Weighted clusters for a compass-type model on the rhombus-decorated simple cubic lattice, K = (−1, −1, −1)

Spins 1/2 with Pauli matrices σ = (X, Y, Z) sit on the infinite simple cubic lattice with every bond replaced by two paths of two bonds. Its 3D cell has seven sites (A, B1, B2, C1 to C4), and B1(0,−1,0) is B1 shifted by (0,−1,0) cells. Each cell's twelve bonds form three symmetry classes:
class 1, K₁ = −1: x-bonds A–B1(0,−1,0), A–B2; y-bonds A–B1, A–B2(0,1,0) (making one-dimensional strands)
class 2, K₂ = −1: x-bonds A–C1, A–C2(−1,0,0); y-bonds A–C3, A–C4(0,0,1) (making four-arm stars)
class 3, K₃ = −1: z-bonds A–C1(0,0,1), A–C2, A–C3(−1,0,0), A–C4 (making four-arm stars)
H = Σ K σᵞᵢσᵞⱼ counts each bond once. Here γ is the bond's own axis. Bound the ground-state energy per site, e.

Bounds are rounded outwards (lower ones down, upper ones up). Gaps and percentages come from the printed numbers.

Let k₁, k₂, k₃ be the means of ⟨σᵞσᵞ⟩ over each class. Then e = −(4/7)k₁ − (4/7)k₂ − (4/7)k₃. A symmetry that permutes the bonds' axes permutes X, Y and Z with them, by a rotation that includes time reversal if the permutation is odd. A site's half of its bonds splits by axis into anticommuting sums, with norms (2, 2, 2) at A, (0.5, 0.5) at B1 and (0.5, 0.5) at C1. Their squares add, so e ≥ −(1/7)√(2² + 2² + 2²) − (2/7)√(0.5² + 0.5²) − (4/7)√(0.5² + 0.5²) ≥ −1.1010.

Any state bounds e from above. These repeat a unit along the given cell vectors, perhaps with commuting or disjoint gates on top, so that interval arithmetic can evaluate them on the infinite lattice.
optimized unit | repeated by | e ≤
seven unentangled spins | (1,0,0) (0,1,0) (0,0,1) | −0.6998
seven spins with 12 commuting gates exp(−iθSᶻSᶻ), one a bond, in local axes | (1,0,0) (0,1,0) (0,0,1) | −0.7561
one 14-site cluster | (1,1,0) (1,0,1) (0,1,1) | −0.7595
one 14-site cluster joined by two 4-site gates | (1,1,0) (1,0,1) (0,1,1) | −0.7676

For Anderson's cluster bound, spread one cell's total couplings, −4 for k₁, −4 for k₂ and −4 for k₃, over the matching terms in a cluster, to make an operator W. Averaged over its symmetry copies, ⟨W⟩ = 7e in the ground state, so e ≥ λ/7 for its lowest eigenvalue λ. The weights can be tuned, and other terms added with weights that cancel over equivalent places, since neither changes that average. These are four of 34 clusters tried with tuned weights, each the best trade-off of bound and simplicity in its size range, except IV, picked as a weaker contrast:
I, C1 with its two neighbours and three further sites: C1, A(0,0,−1), A, C4, B1(0,−1,−1), C3(−1,0,−1)
II, C1 with its two neighbours and five further sites: C1, A(0,0,−1), A, C4, B1(0,−1,−1), B1(0,−1,0), B1, C3(−1,0,−1)
III, C1 with its two neighbours and eight further sites: C1, A(0,0,−1), A, C4, B1(0,−1,−1), B1(0,−1,0), B1(0,0,−1), B1, C3(−1,0,−1), C3(−1,0,0), C3
IV, an octagon with two of its 36 neighbours and one further site: A, C1, A(0,0,−1), C2(0,0,−1), A(1,0,−1), C1(1,0,0), A(1,0,0), C2, B1(0,0,−1), B2(0,1,−1), A(0,1,−1)

The table has certified lower bounds on e, with the number of free weights in brackets. The gap is from a row's best bound to the best trial state's energy, relative to that energy's magnitude, 0.7676.
cluster | sites | bonds by class | equal weights | tuned weights | added pair terms | added four-site terms | gap | seconds
I | 6 | 1+2+3 | −1.0572 | −0.9720 (3) | −0.9720 (12) | −0.9709 (20) | 26% | 0.2
II | 8 | 3+2+3 | −0.9772 | −0.9425 (5) | −0.9425 (19) | not run | 23% | 0.3
III | 11 | 4+3+4 | −0.9408 | −0.9213 (8) | −0.9120 (56) | not run | 19% | 10
IV | 11 | 4+4+4 | −1.1326 | −1.1056 (3) | −1.0973 (19) | not run | 43% | 2
On III, tuned weights close 11% of the gap from −0.9408 and added pair terms 5.4%. The 8 sites of II beat the 11 of IV by 0.1548.

Number the sites of III from 1 to 11. Each row's terms share its weight evenly.
for | terms | equal weight | mean in a ground state of that W | tuned weight
k₁ | 2–5 | −1 | 0.346 | −1.8
k₁ | 2–7 | −1 | 0.721 | −0.8
k₁ | 3–6 | −1 | 0.548 | −0.8
k₁ | 3–8 | −1 | 0.675 | −0.6
k₂ | 1–3 | −4/3 | 0.536 | −1.4
k₂ | 2–4 | −4/3 | 0.701 | −1.4
k₂ | 3–11 | −4/3 | 0.675 | −1.2
k₃ | 1–2 | −1 | 0.477 | −1.2
k₃ | 2–9 | −1 | 0.535 | −0.8
k₃ | 3–4 | −1 | 0.338 | −1.2
k₃ | 3–10 | −1 | 0.394 | −0.8
Equal weights let k₁ be 0.346 on 2–5 but 0.721 on the equivalent 2–7. Tuning gives these two terms the weights −1.8 and −0.80, and both means become 0.580 in a mixture of the tuned W's lowest states. With these rounded weights, interval Cholesky factorization proves W ≥ −6.4492, so e ≥ −0.9214. The table's −0.9213 comes from a separate certificate, with the weights tuned to seven decimals.

That optimum still tells apart operators that the lattice makes equivalent. Added terms equalize the set below, the best of up to four tried, using one of the 48 further free weights.
added terms | mean beforehand | weight
X₁X₆ | 0.748 | −0.37
Y₈Y₁₁ | 1.000 | 0.37
The eleven earlier weights are now −1.73, −0.74, −0.54, −0.99, −1.58, −1.37, −1.05, −1.33, −0.78, −1.14, −0.75. With this rounding, W ≥ −6.3838, so e ≥ −0.9120, a gain of 0.0094.

So −0.9120 ≤ e ≤ −0.7676, which is 0.0678 to 0.2122 below the unentangled state's −0.6998. Diagonalizing 14 sites with periods (1,1,0) (1,0,1) (0,1,1) gives an uncertified −0.8006.
uncertified mean | optimum of cluster III | best trial state | difference × coefficient in e
k₁ | 0.5871 | 0.4454 | 0.0810
k₂ | 0.5918 | 0.4484 | 0.0819
k₃ | 0.4170 | 0.4496 | −0.0186
The last column adds up to 0.1443, which differs from cluster III's gap of 0.1444 owing to rounding.

Retuning cluster III, without added terms, at other values of K₂ gives these bounds, beside its uncertified means:
K₂ | e ≥ | k₁ | k₂ | k₃
−1.75 | −1.1872 | 0.64 | 0.65 | 0.30
−1.5 | −1.0953 | 0.63 | 0.63 | 0.34
−1.25 | −1.0064 | 0.61 | 0.61 | 0.39
−0.75 | −0.8414 | 0.54 | 0.54 | 0.53
−0.5 | −0.7692 | 0.49 | 0.45 | 0.63
0 | −0.6999 | 0.41 | 0.00 | 0.82
Used as a trial state at another K₂, the original ground state has energy e + ((4/7)k₂)(K₂ + 1), which can't be below that row's bound. Since e ≤ −0.7676, K₂ = 0 gives k₂ ≥ (−0.6999 + 0.7676)/(4/7) ≥ 0.118 and K₂ = −1.75 gives k₂ ≤ (−1.1872 + 0.7676)/(−3/7) ≤ 0.980.